Partition function of an Ising antiferromagnet on a wheel of 8 spokes

Spins σ = ±1 on sites a to i have H = −ΣJσσ′ over 16 bonds.
J = −1: ab, ad, ae, af, ag, ai, bc, cd, de, ef, fg, hi
J = −2: ac, ah, bi, gh
Bound ln Z at kT = 3.

Bounds are rounded outwards (lower ones down, upper ones up), and the gaps between them come from the printed numbers.

As a trial state, keep only the tree ac, ah, bi, de, ef, fg, gh, hi. Correlations multiply along it, with t₁ = tanh(1/3) = 0.3215 and t₂ = tanh(2/3) = 0.5828, so the other bonds' J⟨σσ⟩ are: ab via hi, t₁t₂²; ad via hgfe, t₁³t₂²; ae via hgf, −t₁²t₂²; af via hg, t₁t₂²; ag via h, −t₂²; ai via h, −t₁t₂; bc via iha, −t₁t₂³; cd via ahgfe, −t₁³t₂³. Gibbs–Bogoliubov adds (−t₁t₂ − t₂² + 2t₁t₂² − t₁²t₂² − t₁t₂³ + t₁³t₂² − t₁³t₂³)/T to 9 ln 2 + 4 ln cosh(2/3) + 4 ln cosh(1/3), so ln Z ≥ 7.152. Retuning the tree's correlations gives 7.182, with ah moving most, to −0.45.

If a random tree contains each bond with probability ρ, then H is the mean of tree models with couplings J/ρ, and convexity bounds ln Z from above. With the two trees
ad, bc, bi, cd, ef, fg, gh, hi
ab, ac, ae, af, ag, ah, ai, de
equally likely, ln Z ≤ 9 ln 2 + 6 ln cosh(2/3) + 2 ln cosh(4/3) ≤ 8.898. Weighting all spanning trees by Π|J| makes ρ = |J| times the effective resistance: it runs from about 0.36 on ag to about 0.70 on bi. The unrounded values give 8.809.

Any n sites can hold Σρ ≤ n − 1, and within that limit the best ρ evens out |J|/ρ. Taking the densest part each time, and then contracting it, gives the bonds among a, b, c, g, h, i, with Σ|J| = 13 for five tree bonds; then the rest, with Σ|J| = 7 for three tree bonds. So ln Z ≤ 9 ln 2 + 5 ln cosh(13/15) + 3 ln cosh(7/9) ≤ 8.748, whatever the signs.

Splitting Z by the relative signs of some spins merges them into one, which feels the sum of their fields. Each line bounds one branch's ln Z with its own best ρ, after any constant ΣJσσ′/T among the merged spins.
a = h: field −b − 2c − d − e − f − 3g − 2i; −2/3 + 8 ln 2 + ln cosh(1) + 3 ln cosh(8/9) + 3 ln cosh(7/9) ≤ 7.1965
a = −h: field −b − 2c − d − e − f + g; 2/3 + 8 ln 2 + 7 ln cosh(2/3) ≤ 7.6643
a = h = c: field −2b − 2d − e − f − 3g − 2i; −4/3 + 7 ln 2 + 3 ln cosh(1) + 3 ln cosh(7/9) ≤ 5.6485
a = h = −c: field −e − f − 3g − 2i; 7 ln 2 + ln cosh(1) + 4 ln cosh(2/3) + ln cosh(1/3) ≤ 6.1703
a = −h = c: field −2b − 2d − e − f + g; 7 ln 2 + 6 ln cosh(2/3) ≤ 6.0970
a = −h = −c: field −e − f + g; 4/3 + 7 ln 2 + ln cosh(2/3) + 3 ln cosh(5/9) + ln cosh(1/3) ≤ 6.8884
a = h = c = f: field −2b − 2d − 2e − 4g − 2i; −5/3 + 6 ln 2 + ln cosh(4/3) + 2 ln cosh(1) + 2 ln cosh(5/6) ≤ 4.6936
a = h = c = −f: field −2b − 2d − 2g − 2i; −1 + 6 ln 2 + 2 ln cosh(1) + 2 ln cosh(2/3) + ln cosh(1/3) ≤ 4.4960
a = h = −c = f: field −2e − 4g − 2i; −1/3 + 6 ln 2 + ln cosh(4/3) + 3 ln cosh(2/3) + ln cosh(1/3) ≤ 5.2100
a = h = −c = −f: field −2g − 2i; 1/3 + 6 ln 2 + 3 ln cosh(2/3) + ln cosh(1/3) ≤ 5.1693
a = −h = c = f: field −2b − 2d − 2e; −1/3 + 6 ln 2 + 2 ln cosh(5/6) + 2 ln cosh(2/3) ≤ 4.8670
a = −h = c = −f: field −2b − 2d + 2g; 1/3 + 6 ln 2 + 4 ln cosh(2/3) + ln cosh(1/3) ≤ 5.3768
a = −h = −c = f: field −2e; 1 + 6 ln 2 + 2 ln cosh(2/3) + ln cosh(1/3) ≤ 5.6285
a = −h = −c = −f: field 2g; 5/3 + 6 ln 2 + 2 ln cosh(2/3) + ln cosh(1/3) ≤ 6.2951
The table sums Z over these branches and those of further splits, giving each its own retuned tree for the lower bound. The spins are picked greedily for the upper bound, in an untimed search. Gaps are relative to ln Z − 9 ln 2, which by enumeration is 1.141.
spins merged | ln Z ≥ | ln Z ≤ | gap | time
ah | 7.235 | 8.151 | 80% | 0.07 s
ahc | 7.311 | 7.691 | 33% | 0.1 s
ahcf | 7.367 | 7.453 | 7.5% | 0.08 s
ahcfb | 7.376 | 7.409 | 2.9% | 0.1 s
ahcfbd | 7.379 | 7.380 | 0.088% | 0.05 s

Of eight rings of 3 bonds, all are frustrated; of eight rings of 4 bonds, none is frustrated. Enumeration gives the levels −10 (×12), −8 (×24), −6 (×46), −4 (×78), … and ln Z = 7.379. Bethe's choice ρ = 1 gives 7.723, which the bounds already show to be too high. At other temperatures, without branching, ln Z is bounded as follows.
T | tree ≥ | exact | reweighted ≤
12 | 6.30 | 6.33 | 6.42
6 | 6.49 | 6.57 | 6.92
3/2 | 9.43 | 9.82 | 14.32
3/4 | 15.50 | 15.97 | 27.38